Two-electron density-matrix bounds for 1,2-azaborine (C₄H₆BN) with C4–H6 at 2.2 Å, (8e, 8o)

The model geometry is planar Cs, with these bond lengths in Å: B–N 1.42; B–C4 1.51; C1–N 1.35; C1–C2 1.36; C2–C3 1.41; C3–C4 1.36; B–H1 1.17; N–H2 1.01; C1–H3 1.08; C2–H4 1.08; C3–H5 1.08; C4–H6 1.08. Angles: C4–B–N 115°, C1–N–B 123°, C3–C4–B 119°, H1–B–N 119°, H2–N–B 121°, H6–C4–B 123°, H3–C1–N 118°, H5–C3–C4 121°, H4–C2–C1 120°. From there C4–H6 is set to 2.2 Å, the pieces moving rigidly. H is the Coulomb Hamiltonian of 8 electrons in the 8 natural orbitals of a ¹A′ CASSCF/6-31G solution, with 17 inner orbitals (15 a′, 2 a″) kept full. This finite model is defined by its integrals in double precision, and its lower bounds say nothing about the continuum.

Orbitals (Cs labels; main atomic weights):
1 (a′): σ(B–C4); C4 2p 34%, B 2p 22%, C4 2s 17%
2 (a′): σ(B–N); N 2p 44%, B 2p 30%
3 (a″): π(B–N); N 2p 73%, B 2p 16%
4 (a′): σ(C4–H6); H6 1s 52%, C4 2p 38%
5 (a′): σ*(C4–H6); H6 1s 48%, C4 2p 40%
6 (a″): π*(B–N, C1–N); B 2p 38%, N 2p 22%, non-valence 19%
7 (a′): σ*(B–N); B 2s 33%, B 2p 28%, N 2p 17%
8 (a′): σ*(B–C4); B 2p 43%, C4 2p 21%, C4 2s 15%

The determinant Φ with occupations |22220000⟩ lies at −233.8534 hartree. E is H's lowest singlet eigenvalue, in millihartree (mEh) from there, and −E will be called the correlation energy. How closely does each positivity condition bound E, and what does it forbid?

Energy bounds are rounded outwards (lower ones down, upper ones up). The gaps and percentages that follow come from the printed numbers, and are rounded down where marked ≥.

⟨H⟩ is linear in the one- and two-electron density matrices (the moments), so its minimum under conditions that every state obeys is a lower bound, here certified in interval arithmetic. The minimizing moments are called the optimum. With annihilators a, occupations n = a†a and their total N, ⟨B†B⟩ ≥ 0 for any linear combination B of monomials aa (D), a†a† (Q) or a†a (G). For aaa (T1) or a†aa (T2), the three-electron terms cancel in ⟨B†B + BB†⟩ ≥ 0. The moments are spin-invariant, and obey the sum rules ⟨X(N − 8)⟩ = ⟨XS_z⟩ = 0 for X = 1 or a†a. So the 8 electrons form 10 singlet and 18 triplet pairs, as do the 8 holes. The 616 distinct moments fill blocks of these sizes.
operators | A′ | A″
D, Q, spin 0 | 24 | 12
D, Q, spin 1 | 16 | 12
G, spin 0 | 40 | 24
G, spin 1 | 40 | 24
T1, spin 1/2 | 94 | 74
T1, spin 3/2 | 26 | 30
T2, spin 1/2 | 288 | 224
T2, spin 3/2 | 120 | 104

H couples Φ by V = 177 mEh to a function with occupations |22202000⟩ that lies Δ = 339 above it, so those two alone reach about Δ/2 − √(V² + Δ²/4) = −76. Full CI (924 ¹A′ functions) gives a state Ψ with the leading weights |22220000⟩ 0.826, |22202000⟩ 0.144, |22020200⟩ 0.0081, |21120110⟩ 0.0059, |20220020⟩ 0.0024, |02220002⟩ 0.0022 and occupations 1.988, 1.982, 1.972, 1.702, 0.299, 0.028, 0.017, 0.011. Ψ proves E ≤ −131.5958 and is numerically exact, so a lower bound's gap to that is its own slack. Among cheaper upper bounds, CISD (87 functions) gives −121.5, CISDT (299 functions) gives −122.0 and CISDTQ (625 functions) gives −131.414.

In the ladder, Pauli caps each spin orbital at one electron. An eigenvalue is the least value of a condition's mean square over B with coefficients of norm 1, and the last column has those below −10⁻⁵ of the next two conditions, at each optimum.
conditions | E ≥ | gap | gap over −E | seconds | eigenvalues
D | −5159 | 5027.4042 | 3820% | 0.2 | Q −3.0, G −12
D+Pauli | −4097 | 3965.4042 | 3013% | 0.2 | Q −1.0, G −6.0
DQ | −502 | 370.4042 | 281% | 0.3 | G −1.4, T1 −0.49
DG | −140.76 | 9.1642 | 7.0% | 0.4 | Q −0.047, T1 −0.046
DQG | −136.63 | 5.0342 | 3.8% | 0.4 | T1 −0.0047, T2 −0.0067
DQG+T1 | −133.170 | 1.5742 | 1.2% | 1.1 | T2 −0.0015
DQG+T2 | −131.7605 | 0.1647 | 0.13% | 6.1 | –
DQG+T1+T2 | −131.7597 | 0.1639 | 0.12% | 8.0 | –

D alone lets orbital 2 [σ(B–N)] hold 3.63 electrons, and Pauli closes 21% of the D gap.

The D+Pauli optimum violates Q, for example on orbital 1 [σ(B–C4)]. For B = a†₁↑a†₁↓, B†B = (1−n₁↑)(1−n₁↓) = 1 − n₁↑ − n₁↓ + n₁↑n₁↓ has the mean 0.004 in Ψ, but −0.818 in that optimum. In all, Q closes 91% of the D+Pauli gap. Imposing this inequality alone gives E ≥ −4014, or 2.3% of the gain from Q.

The DQ optimum violates G, for example on orbitals 2 [σ(B–N)], 4 [σ(C4–H6)], 5 [σ*(C4–H6)] and 7 [σ*(B–N)]. Take B₁ = a†₅↑a₂↓ and B₂ = a†₄↑a₇↓.
rounded mean of | Ψ | DQ
B₁†B₁ = n₂↓(1−n₅↑) = n₂↓ − n₂↓n₅↑ | 0.843 | 0.273
B₂†B₂ = (1−n₄↑)n₇↓ = n₇↓ − n₄↑n₇↓ | 0.001 | −0.059
B₁†B₂ = a†₂↓a₅↑a†₄↑a₇↓ = a†₂↓a†₄↑a₇↓a₅↑ | 0.002 | 0.380
The last column's −0.059 for B₂ is already impossible, and the cross term makes it worse. For B = B₁ − B₂, ⟨B†B⟩ = 0.273 − 0.059 − 2×0.380 = −0.546, against 0.840 in Ψ. In all, G closes 99% of the DQ gap. Imposing this 2×2 block alone gives E ≥ −494, or 2.2% of the gain from G. All of G on these 4 orbitals gives E ≥ −399, or 28% of that gain.

The DG optimum violates Q, for example on orbitals 2 [σ(B–N)], 4 [σ(C4–H6)] and 5 [σ*(C4–H6)]. Take B₁ = a†₂↑a†₂↓ and B₂ = a†₄↑a†₅↓.
rounded mean of | Ψ | DG
B₁†B₁ = (1−n₂↑)(1−n₂↓) = 1 − n₂↑ − n₂↓ + n₂↑n₂↓ | 0.004 | 0.004
B₂†B₂ = (1−n₄↑)(1−n₅↓) = 1 − n₄↑ − n₅↓ + n₄↑n₅↓ | 0.001 | −0.001
B₁†B₂ = a₂↓a₂↑a†₄↑a†₅↓ = a†₄↑a†₅↓a₂↓a₂↑ | 0.000 | 0.015
The last column's −0.001 for B₂ is already impossible, and the cross term makes it worse. For B = B₁ − B₂, ⟨B†B⟩ = 0.004 − 0.001 − 2×0.015 = −0.027, against 0.005 in Ψ. In all, Q closes 45% of the DG gap. Imposing this 2×2 block alone gives E ≥ −140.72, or 1.0% of the gain from Q. All of Q on these 3 orbitals gives E ≥ −140.37, or 9.4% of that gain.

The DQG optimum violates T1, for example on orbitals 3 [π(B–N)], 4 [σ(C4–H6)] and 6 [π*(B–N, C1–N)]. For B = a₆↑a₄↑a₃↑ (braces are anticommutators), {B†, B} = n₃↑n₄↑n₆↑ + (1−n₃↑)(1−n₄↑)(1−n₆↑) = 1 − n₃↑ − n₄↑ − n₆↑ + n₃↑n₄↑ + n₃↑n₆↑ + n₄↑n₆↑ has the rounded mean 0.000 in Ψ, but −0.002 in that optimum. In all, T1 closes 69% of the DQG gap. Imposing this inequality alone gives E ≥ −136.61, or 0.6% of the gain from T1. All of T1 on these 3 orbitals gives E ≥ −136.58, or 1.4% of that gain.

The DQG optimum violates T2, for example on orbitals 3 [π(B–N)], 5 [σ*(C4–H6)] and 6 [π*(B–N, C1–N)]. For B = a†₅↓a₆↑a₃↑, {B†, B} = n₃↑(1−n₅↓)n₆↑ + (1−n₃↑)n₅↓(1−n₆↑) = n₅↓ − n₃↑n₅↓ + n₃↑n₆↑ − n₅↓n₆↑ has the rounded mean 0.000 in Ψ, but −0.003 in that optimum. In all, T2 closes 97% of the DQG gap. Imposing this inequality alone gives E ≥ −136.60, or 0.6% of the gain from T2. All of T2 on these 3 orbitals gives E ≥ −136.60, or 0.6% of that gain.

T2 closes 90% of the DQG+T1 gap. Its eigenvalue −0.0015 at that optimum belongs to B = 0.55 n₆↑a₃↑ + 0.35 n₆↓a₃↑ − 0.26 n₃↓a₃↑ − 0.22 a†₇↑a₆↑a₂↑ + 0.20 a†₆↓a₆↑a₃↓ + …

The optima's moments, here and above, are uncertified. In this selection, n with no arrow counts both spins, and S is an orbital's spin.
rounded mean of | Ψ | DQG+T1+T2 | DQG+T1 | DQG | DQ
n₁ | 1.988 | 1.988 | 1.987 | 1.984 | 1.630
n₂ | 1.982 | 1.982 | 1.981 | 1.981 | 1.628
n₃ | 1.972 | 1.972 | 1.970 | 1.968 | 1.616
n₄ | 1.702 | 1.702 | 1.701 | 1.701 | 1.009
n₅ | 0.299 | 0.299 | 0.301 | 0.302 | 0.999
n₆ | 0.028 | 0.028 | 0.030 | 0.031 | 0.384
n₇ | 0.017 | 0.018 | 0.018 | 0.018 | 0.370
n₈ | 0.011 | 0.012 | 0.012 | 0.014 | 0.364
a†₅↑a†₅↓a₄↓a₄↑ | −0.354 | −0.355 | −0.355 | −0.355 | −0.004
a†₆↑a†₆↓a₃↓a₃↑ | −0.097 | −0.097 | −0.099 | −0.099 | −0.147
a†₇↑a†₇↓a₂↓a₂↑ | −0.054 | −0.054 | −0.055 | −0.055 | −0.080
S₃·S₆ | −0.005 | −0.005 | −0.006 | −0.005 | 0.000
S₂·S₇ | −0.005 | −0.005 | −0.005 | −0.005 | −0.007

So −131.7597 ≤ E ≤ −131.5958. CISD provably holds at least 121.5/136.63 ≥ 88.9% of the correlation energy by DQG, and 121.5/131.7597 ≥ 92.2% by DQG+T1+T2.